CH⁶⁺ at a bond length of 0.5, lowest π state: a lower bound from the local energy, built term by term

An electron moves around two fixed nuclei on the z axis: A, of charge 6, at z = −0.25, and B, of charge 1, at z = 0.25. Its distances are a from A and b from B. E is the lowest level with angular momentum 1 about the z axis. In atomic units, without the constant Coulomb energy between A and B,
  H = −∇²/2 + V, with V = −6/a − 1/b.
A large variational calculation gives E ≈ −5.76462 (computed), and the continuum for this symmetry starts at 0. The task is to prove a lower bound without a basis set.

Use the prolate spheroidal coordinates λ = 2(a + b) and μ = 2(a − b), and let p = λ² − μ², so that λ ≥ 1, −1 ≤ μ ≤ 1 and V = 20μ/p − 28λ/p. The lowest state is unique and has no nodes beyond those that its symmetry forces, so it is χ times a function of λ and μ, where χ = x + iy. As ∇²χ = 0, ∇²(χf) = χΔf, where Δf = ∇²f + 2∇χ·∇f/χ. Then
  |∇λ|² = 16(λ² − 1)/p, |∇μ|² = 16(1 − μ²)/p, ∇λ·∇μ = 0, Δλ = 64λ/p, Δμ = −64μ/p.

The local energy of φ = χ exp(−S) is
  W = Hφ/φ = V + ΔS/2 − |∇S|²/2.
For any state ψ of this form, integration by parts gives ⟨ψ|H − W|ψ⟩ = ∫|∇ψ − ψ∇φ/φ|²/2 ≥ 0, so E ≥ inf W (Barta's inequality). Here S must be finite inside the region. It may have cusps, but no kink across a surface, which would add a delta function to W. W is concave in the coefficients of S, so optimizing them is a convex problem with one constraint for each configuration, and only a few constraints are active. Adding a multiple of f to S changes W at the rate Δf/2 − ∇S·∇f. It can raise the best bound by at most its coefficient times the sum of these rates, weighted by the active constraints' Lagrange multipliers. Limits are for ε → 0⁺. Where W diverges, the constraint is that its leading coefficient is not negative, and the rates are those of that coefficient. The rates use the printed coefficients. Multipliers and optimized values are only computed. The multipliers add up to 1, apart from those where W diverges, and negligible ones are left out. “Proved” means that W ≥ the bound, with its denominators cleared, was verified rigorously for all configurations by Bernstein subdivision. Proved bounds are rounded down, and the gaps and their percentages come from the bounds and E as printed.

Start with S = αλ + βμ, for which
  W = −8α²(λ² − 1)/p − 8β²(1 − μ²)/p + 4(8α − 7)λ/p + 4(5 − 8β)μ/p.
With β = 0.625 and α = 0.875, E ≥ −6.13 is proved, which leaves a gap of 0.37 to the computed E.
At the optimum, the active constraints are:
  (1) λ = 6, μ = 1 (on the axis, 1.3 from B): W = −8α² + 192α/35 − 32β/35 − 148/35, multiplier 1
  (2) λ = 1, μ = ε − 1 (at A): εW → 16α + 16β − 24, multiplier 0.29
  (3) λ = 1 + ε, μ = 1 (at B): εW → 16α − 16β − 4, multiplier 0.24
Constraint (1) lies on μ = 1, where
  W = −8α² + 4(5 − 8β)/(λ² − 1) + 4(8α − 7)λ/(λ² − 1).

Each new term comes from a scan of simple ones, with constants sized from the variational wave function. Every candidate in turn is added, with all the coefficients roughly optimized, and one is picked by how much of the gap it closes, with a penalty for a long Δf. The other candidates shown are sampled afterwards, favouring those that gain, but leaving out any that beat it or nearly tie. Pairs of the candidates shown are tried too, though some may be skipped. A pair is kept only if it looks clearly better than those tried that include the term picked and have no tiny coefficient. The search also tries dropping a term that it added earlier, or changing any constant in it. These tries are reported only when they are adopted.

Round 1. About 45 candidates are tried for a term γf, including these:
  f = 1/λ, Δf = −32(1/λ³ + 1/λ)/p.
  f = ln(3 + μ), Δf = (16(μ² − 1)/(3 + μ)² − 64μ/(3 + μ))/p.
  f = ln(4 − μ), Δf = (64μ/(4 − μ) − 16(1 − μ²)/(4 − μ)²)/p.
  f = λ², Δf = 32(5λ² − 1)/p. It makes ε²W → −32γ² at λ = 1/ε + 1, μ = 0, so γ = 0.
  f = ln(λ² + μ²), Δf = 32(2 + 3λ² + 3μ²)/(λ² + μ²)².
Two more from the sample are left out, because their weighted sums of rates are unreliable.
With all the coefficients optimized again:
  f | rates at (1), (2), (3) | weighted sum | best γ | bound
  1/λ | 0.31, −16, −16 | −8.2 | no gain (meaning under about 1% of what is left to gain)
  ln(3 + μ) | −0.23, 8, −4 | 1.1 | 0.64 | −5.85
  ln(4 − μ) | 0.30, −3.2, 5.3 | 0.64 | 1.0 | −5.80
  ln(λ² + μ²) | −3.2, 0, 0 | −3.2 | no gain
Keep ln(4 − μ), so that S = αλ + βμ + γ ln(4 − μ).
With γ = 1.03, β = 0.895 and α = 0.834, E ≥ −5.804 is proved, which leaves a gap of 0.039.
At the optimum, the active constraints are:
  (1) λ = 2.76, μ = −0.01 (0.69 from A): multiplier 0.79
  (2) λ = 2.75, μ = −1 (on the axis, 0.44 from A): W = −8α² + 1408α/105 + 512β/105 − 512γ/525 − 1552/105, multiplier 0.21
Constraint (2) lies on μ = −1, where
  W = −8α² + 4(40β − 8γ − 25)/(5(λ² − 1)) + 4(8α − 7)λ/(λ² − 1).

Round 2. About 40 candidates are tried for a term δf, including these:
  f = μ⁶, Δf = 96(5μ⁴ − 9μ⁶)/p.
  f = μ²/(3 + λ), Δf = (32(1 − 5μ²)/(3 + λ) − 64λμ²/(3 + λ)² + 32μ²(λ² − 1)/(3 + λ)³)/p.
  f = λ/(3 + λ), Δf = (64λ/(3 + λ) + 32(1 − 3λ²)/(3 + λ)² + 32(λ³ − λ)/(3 + λ)³)/p.
  f = 1/λ.
  f = μ²/(10 + λ), Δf = (32(1 − 5μ²)/(10 + λ) − 64λμ²/(10 + λ)² + 32μ²(λ² − 1)/(10 + λ)³)/p.
  f = ln(30 + λ² − μ²), Δf = (64(λ² − μ² − λ⁴ + μ⁴)/(30 + λ² − μ²)² − 32(2 − 5λ² − 5μ²)/(30 + λ² − μ²))/p.
With all the coefficients optimized again:
  f | rates at (1), (2) | weighted sum | best δ | bound
  μ⁶ | 0.00000032, −29 | −6.1 | no gain
  μ²/(3 + λ) | 0.37, −1.6 | −0.044 | no gain
  λ/(3 + λ) | −0.22, −0.25 | −0.23 | −0.16 | −5.768
  1/λ | 0.66, 0.76 | 0.68 | 0.024 | −5.788
  μ²/(10 + λ) | 0.17, −0.76 | −0.025 | −0.040 | −5.803
  ln(30 + λ² − μ²) | 0.16, 0.53 | 0.24 | 0.15 | −5.773
Keep λ/(3 + λ), so that S = αλ + βμ + γ ln(4 − μ) + δλ/(3 + λ).
With δ = −0.162, γ = 1.01, β = 0.8899 and α = 0.84587, E ≥ −5.7677 is proved, which leaves a gap of 0.0031.
At the optimum, the active constraints are:
  (1) λ = 2.18, μ = −0.01 (0.54 from A): multiplier 0.498
  (2) λ = 6, μ = 0 (in the midplane): multiplier 0.36
  (3) λ = 2.2, μ = −1 (on the axis, 0.30 from A): multiplier 0.14
  (4) λ = 6, μ = −1 (on the axis, 1.3 from A): multiplier 0.002

Round 3. About 40 candidates are tried for a term ηf, including these:
  f = ln(0.2 + μ²), Δf = (32(1 − 5μ²)/(0.2 + μ²) + 64(μ⁴ − μ²)/(0.2 + μ²)²)/p.
  f = ln(λ), Δf = 16(1/λ² + 3)/p.
  f = ln(2 + μ), Δf = (16(μ² − 1)/(2 + μ)² − 64μ/(2 + μ))/p.
  f = μ²/(10 + λ).
  f = λ/(1 + λ), Δf = 32/((1 + λ)(λ² − μ²)).
  f = ln(5 + λ²), Δf = (32(5λ² − 1)/(5 + λ²) + 64(λ² − λ⁴)/(5 + λ²)²)/p.
With all the coefficients optimized again:
  f | rates at (1), (2), (3), (4) | weighted sum | best η | bound
  ln(0.2 + μ²) | 17, 2.2, −14, −1.5 | 7.3 | 0.000064 | −5.76724
  ln(λ) | 0.61, −1.5, 0.66, −1.5 | −0.15 | −0.011 | −5.76598
  ln(2 + μ) | −1.5, −0.20, 8.3, 0.91 | 0.34 | 0.0043 | −5.76706
  μ²/(10 + λ) | 0.28, 0.028, −1.4, −0.079 | −0.047 | −0.016 | −5.76742
  λ/(1 + λ) | 0.025, −0.20, 0.0085, −0.21 | −0.059 | −0.034 | −5.76617
  ln(5 + λ²) | 1.9, −2.5, 2.3, −2.6 | 0.36 | 0.0057 | −5.76651
Keep ln(λ), so that S = αλ + βμ + γ ln(4 − μ) + δλ/(3 + λ) + η ln(λ).
With η = −0.011, δ = −0.121, γ = 1.01, β = 0.88985 and α = 0.84586, E ≥ −5.76602 is proved, which leaves a gap of 0.0014.
At the optimum, the active constraints are:
  (1) λ = 4.2, μ = −1 (on the axis, 0.80 from A): multiplier 0.53
  (2) λ = 2.04, μ = −0.01 (0.51 from A): multiplier 0.44
  (3) λ = 2, μ = −1 (on the axis, 0.25 from A): multiplier 0.01
  (4) λ = 4, μ = 0 (in the midplane): multiplier 0.01
  (5) λ = 1, μ = 0 (between A and B, in the midplane): W = −8β² + 4βγ − γ²/2 + 32α − γ/2 + 6δ + 32η − 28, multiplier 0.01
Constraint (5) lies on λ = 1, where
  W = 2(16α + 3δ + 16η − 14)/(1 − μ²) + 4(5 − 8β)μ/(1 − μ²) + 32γμ/((1 − μ²)(4 − μ)) − 8γ/(4 − μ)² − 8(β − γ/(4 − μ))².

Round 4. About 35 candidates are tried for a term ζf, including these:
  f = 1/(3 + μ), Δf = (64μ/(3 + μ)² + 32(1 − μ²)/(3 + μ)³)/p.
  f = ln(2 + μ).
  f = ln(1.5 − μ), Δf = (64μ/(1.5 − μ) − 16(1 − μ²)/(1.5 − μ)²)/p.
  f = λμ², Δf = 32(λ − 3λμ²)/p.
With all the coefficients optimized again:
  f | rates at (1), (2), (3), (4), (5) | weighted sum | best ζ | bound
  1/(3 + μ) | −0.48, 0.41, −2.7, 0.11, 1.7 | −0.083 | −0.016 | −5.76549
  ln(2 + μ) | 1.9, −1.7, 11, −0.44, −7.1 | 0.29 | 0.0043 | −5.76552
  ln(1.5 − μ) | −0.77, 0.73, −4.3, 0.20, 3.2 | −0.096 | −0.0088 | −5.76514
  λμ² | −21, 7.9, −35, 4, 16 | −7.8 | no gain
Keep ln(1.5 − μ), so that S = αλ + βμ + γ ln(4 − μ) + δλ/(3 + λ) + η ln(λ) + ζ ln(1.5 − μ).
With ζ = −0.0088, η = −0.011, δ = −0.1216, γ = 1.051, β = 0.89472 and α = 0.8458, E ≥ −5.76515 is proved, which leaves a gap of 0.00053.

In all, S = 0.8458λ + 0.89472μ + 1.051 ln(4 − μ) − 0.1216λ/(3 + λ) − 0.011 ln(λ) − 0.0088 ln(1.5 − μ)
gives E ≥ −5.76515. The gap is 0.15% of the first one, and 0.0092% of the binding energy. Optimized, all the terms give −5.76514, and leaving out one that was added earlier would give:
  without ln(4 − μ): −5.788
  without λ/(3 + λ): −5.7740
  without ln(λ): −5.7667